Jaynes–Cummings–Hubbard model on the edge-centred diamond lattice at filling 1

Each site of the infinite edge-centred diamond lattice (a B site divides each bond of a diamond lattice of A sites) holds any number of photons a, and one two-level atom with lowering operator σ, so that n = a†a + σ†σ counts excitations. An A site (1/3 of all) has 4 neighbours, and a B site has 2 neighbours.
H = −Σ_⟨ij⟩ K_ij + Σ u_i, with K_ij = a_i†a_j + h.c. and u = −20(a†σ + σ†a).
Bound e, the lowest energy per site at mean density ⟨n⟩ = 1.

Bounds and percentage ranges are rounded outwards (lower ends down, upper ends up). Gaps and other percentages come from the printed numbers.

Anderson's bound writes H as a sum of overlapping cluster Hamiltonians h, each at least its lowest level. A chemical potential handles the density: replacing u by v = u + 14n shifts e by 14. Each h conserves N = Σ n, so small N can be diagonalized (levels at or near the minimum are rounded down, to certified floors). For the tail of large N, h is bounded by a sum of one-site floors, since ±K_ij ≤ n_i + n_j, and a tangent to the lower polariton, −20√n, gives u ≥ −15 − (20/3)n.
A bond, from A to B, has h = −K₁₂ + ¼v₁ + ½v₂. For N = 0…7 the lowest levels are 0, −3.172, −4.8166, −4.188, −3.098, −1.725, −0.158, 1.555. For whole n the floor is (5/6)n − 3.75 ≥ 0.82n − 3.75 on A and (8/3)n − 7.5 ≥ 0.82n − 7.5 on B, so h ≥ 0.82N − 11.25, which is at least −4.69 from N = 8 on. So e ≥ −14 + 4/3 × (−4.8166) ≥ −20.423.

Trial states bound e from above. The best Gutzwiller product of one-site states that was found has n = 1. On-site energy −20 and hopping 0 give e ≤ −20.000. Products of clusters of 2 and 1 sites, holding 1/4 of the bonds, give −20.041. Those of 4 sites, holding 9/16 of the bonds, give −20.094. A pair gas starts from n = 1 everywhere, each site in its lowest state, with energy −20. Exciting a bond to the normalized first-order correction to its two sites costs Δ = 200/17, with matrix element τ = 1.213. Let ψ be the square root of a distribution that excites disjoint bonds with weight y² each, y = 0.098. As ψ ≥ 0 and no off-diagonal element of H is positive, other hops can be dropped, and a bond that is excited with probability w adds at most w(Δ − 2τ/y). The monomer–dimer recursion gives w ≥ 0.009166. With 4/3 bonds per site that adds at most −0.158, so e ≤ −20.158.

In the table, a cluster's bonds first have equal weights within a class, each with its share of its ends. Then each u, n and bond gets its own weight. The chemical potential is optimized for every entry. Sectors up to the listed N (lower for a row's smaller clusters) are certified one by one, on symmetric states, which hold the lowest level by Perron–Frobenius. A star is all the bonds at one site. An asterisk means that the tail's floor is reached, so a higher N could do better. Gaps from the reweighted bounds to −20.158 are relative to T = 0.303, the size of the retained hopping energy in the pair gas.
clusters | sites | N ≤ | states in the largest sector | e ≥ (equal) | e ≥ (reweighted) | gap | seconds
bonds | 2 | 18 | 72 | −20.423 | −20.423 | 87% | 0.1
pairs of adjacent bonds | 3, 3 | 26 | 1379 | −20.307 | −20.274* | 38% | 4
stars | 5, 3 | 31 | 62096 | −20.252 | −20.230* | 24% | 35

For the stars, leaving the weights of n, of u or of the bonds unoptimized gives −20.244, −20.251 or −20.230. With all weights free, also making equivalent sites agree on every P(n) up to n = 4 gives −20.224. Thus −20.224 ≤ e ≤ −20.158, and the Gutzwiller bound is too high by 52% to 74% of T.

With the hopping scaled by s, using reweighted pairs of adjacent bonds:
s | e ≥ | Gutzwiller e ≤
1/4 | −20.015 | −20.000
1/2 | −20.063 (limited by the tail) | −20.000
3/4 | −20.148 (limited by the tail) | −20.000
5/4 | −20.442 (limited by the tail) | −20.019
3/2 | −20.652 (limited by the tail) | −20.152
2 | −21.185 | −20.657
As e is concave in s, the true hopping energy at s = 1 is at least (−20.652 + 20.158)/0.5 = −0.988 and at most (−20.158 + 20.015)/0.75 < −0.190.